TM gap above band 3 of a hexagonal photonic crystal of round rods, with plane group p6

Light in the plane of an infinite crystal obeys −∇²E = (2πν)² εE, for the field perpendicular to the plane, where ν is 1 over the vacuum wavelength. The cell is spanned by two unit vectors 120° apart. With centres in fractional coordinates, ε = 16 in discs of radius 0.07 centred at (1/12, 1/3), (1/4, 11/12), (1/3, 1/4), (2/3, 3/4), (3/4, 1/12) and (11/12, 2/3); and ε = 1 elsewhere. Bound max ν₃(k) and min ν₄(k) over the Brillouin zone.

Bounds, including that on |k|, are rounded outwards (lower ones down, upper ones up). So are the percentages that bound gap/midgap, which come from the printed bounds on ν.

Wave vectors are listed in the reciprocal basis, so exp(2πi G·r) is periodic for integers G = (h, j), and |G|² = (4/3)[h² + hj + j²]. The discs fill f = 6×π×0.07²/(√3/2) ≈ 0.10665 of the cell. So ε has mean 2.600 and Fourier coefficients 15 × f F S, where F = 2J₁(x)/x at x = 2π|G| × radius, and S is the mean of exp(−2πi G·r) over the centres. These are the first few, with each entry calculated from unrounded values:

G | G² | x | F | S | coefficient
(1, 0) | 4/3 | 0.51 | 0.968 | 0.122 | 0.189
(1, 1) | 4 | 0.88 | 0.906 | −0.411 | −0.595
(2, 0) | 16/3 | 1.02 | 0.876 | −0.333 | −0.467
(1, 2) | 28/3 | 1.34 | 0.791 | 0.455 | 0.576
(2, 1) | 28/3 | 1.34 | 0.791 | −0.333 | −0.422
(3, 0) | 12 | 1.52 | 0.737 | 0.333 | 0.393
(2, 2) | 16 | 1.76 | 0.660 | 0.167 | 0.176

Write [g] for a function's matrix in the kept plane waves. Ritz's method, with [ε], gives upper bounds. By Cauchy–Schwarz, multiplication by a positive g is at least the operator that is [1/g]⁻¹ on those waves and 0 on the rest. Apply that to g = c − ε, with a constant c > 16. The omitted waves then decouple and see ε = c. So replacing [ε] by c − [1/g]⁻¹ gives lower bounds, so long as each omitted wave has |k + G|² ≥ cν².

Symmetry and time reversal leave 1/6 of the zone, a triangle with corners Γ = (0, 0), K′ = (2/3, −1/3) and K = (1/3, 1/3). There |k| ≤ 0.6667, so c = (least omitted |G| − 0.6667)²/0.67², rounded down, serves up to ν = 0.67. Where a coarse search puts the edges:

waves | next G² | c | ν₃ at Γ | ν₄ at M = (1/2, 0) | time
13 | 16/3 | 6.01 | ≤ 0.587, no lower bound | ≤ 0.665, no lower bound | 4 ms
43 | 52/3 | 27.2 | [0.486, 0.547] | [0.527, 0.600] | 10 ms
121 | 48 | 87.3 | [0.5298, 0.5366] | [0.5772, 0.5843] | 36 ms
349 | 388/3 | 255 | [0.5343, 0.5358] | [0.5816, 0.5832] | 0.3 s

With 349 waves, the symmetry points and corners have:

k | vacuum ν² | ν₃ | ν₄
Γ | 0, 4/3 (×6) | [0.534, 0.536] | [0.596, 0.598]
M = (1/2, 0) | 1/3 (×2), 1 (×2) | [0.501, 0.503] | [0.581, 0.584]
K′ | 4/9 (×3), 16/9 (×3) | [0.397, 0.399] | [0.628, 0.630]

The quadratic form is convex in k. So on a triangle, the top Ritz value in the centre's three lowest states is greatest at a corner, and bounds ν₃ from above. Five triangles give ν₃ ≤ 0.5651:

corners | its ν there
Γ, (1/3, −1/6), (1/6, 1/6) | 0.5651, 0.5247, 0.5247
(1/6, 1/6), (1/3, −1/6), (1/3, 1/12) | 0.5092, 0.5395, 0.5017
(1/6, 1/6), (1/3, 1/12), K | 0.4963, 0.5037, 0.4083
(1/3, −1/6), (1/2, 0), K | 0.5613, 0.5086, 0.4639
(1/3, −1/6), K′, (1/2, 0) | 0.4997, 0.4110, 0.5298

For ν₄, take the lower-bound form, replace it by its tangent in k at the centre, and add a large penalty, of rank three, on its own three lowest states there. The least eigenvalue is then at most ν₄², and concave in k, so it's least at a corner. Five triangles give ν₄ ≥ 0.5553, as the worst cell keeps the better bound that the same test gave on a larger cell, from which it was cut:

corners | its ν there | bound kept from a larger cell
Γ, (1/3, −1/6), (1/6, 1/6) | 0.5809, 0.5739, 0.5738 | –
(1/6, 1/6), (1/3, −1/6), K | 0.5968, 0.5280, 0.6064 | 0.5553 on Γ, (1/3, −1/6), K
(1/3, −1/6), (1/2, 0), (1/3, 1/12) | 0.5845, 0.5760, 0.5741 | –
(1/3, −1/6), K′, (1/2, 0) | 0.5923, 0.6207, 0.5596 | –
(1/3, 1/12), (1/2, 0), K | 0.5869, 0.5650, 0.6187 | –

Now bisect the worst cell repeatedly, each half keeping its parent's bound if that is better.

triangles | max ν₃ ≤ | min ν₄ ≥ | gap/midgap ≥ | time
1 + 1 | 0.6139 | 0.5383 | not proved | 90 ms
5 + 5 | 0.5651 | 0.5553 | not proved | 0.5 s
20 + 20 | 0.5360 | 0.5746 | 6.9% | 2.1 s
80 + 80 | 0.5358 | 0.5815 | 8.1% | 9.2 s

So 0.5358 < ν < 0.5815 has no TM mode. Conversely ν₃ ≥ 0.5343 at Γ and ν₄ ≤ 0.5832 at M = (1/2, 0), which encloses both edges and limits the ratio to 8.8%. Before rounding, the cutoff's uncertainty in those two levels makes up nearly all of the enclosures' combined width. Those two Ritz states hold 87% and 83% of their electric energy where ε = 16.

TE modes fill this gap: band 2 runs from below 0.529 at M = (1/2, 0) to above 0.669 at Γ.

With 151 waves and other sizes:

radius | max ν₃ | min ν₄
0.055 | [0.613, 0.627] | [0.660, 0.673]
0.065 | [0.553, 0.563] | [0.600, 0.611]
0.075 | [0.505, 0.513] | [0.552, 0.560]
0.085 | [0.466, 0.473] | [0.512, 0.520]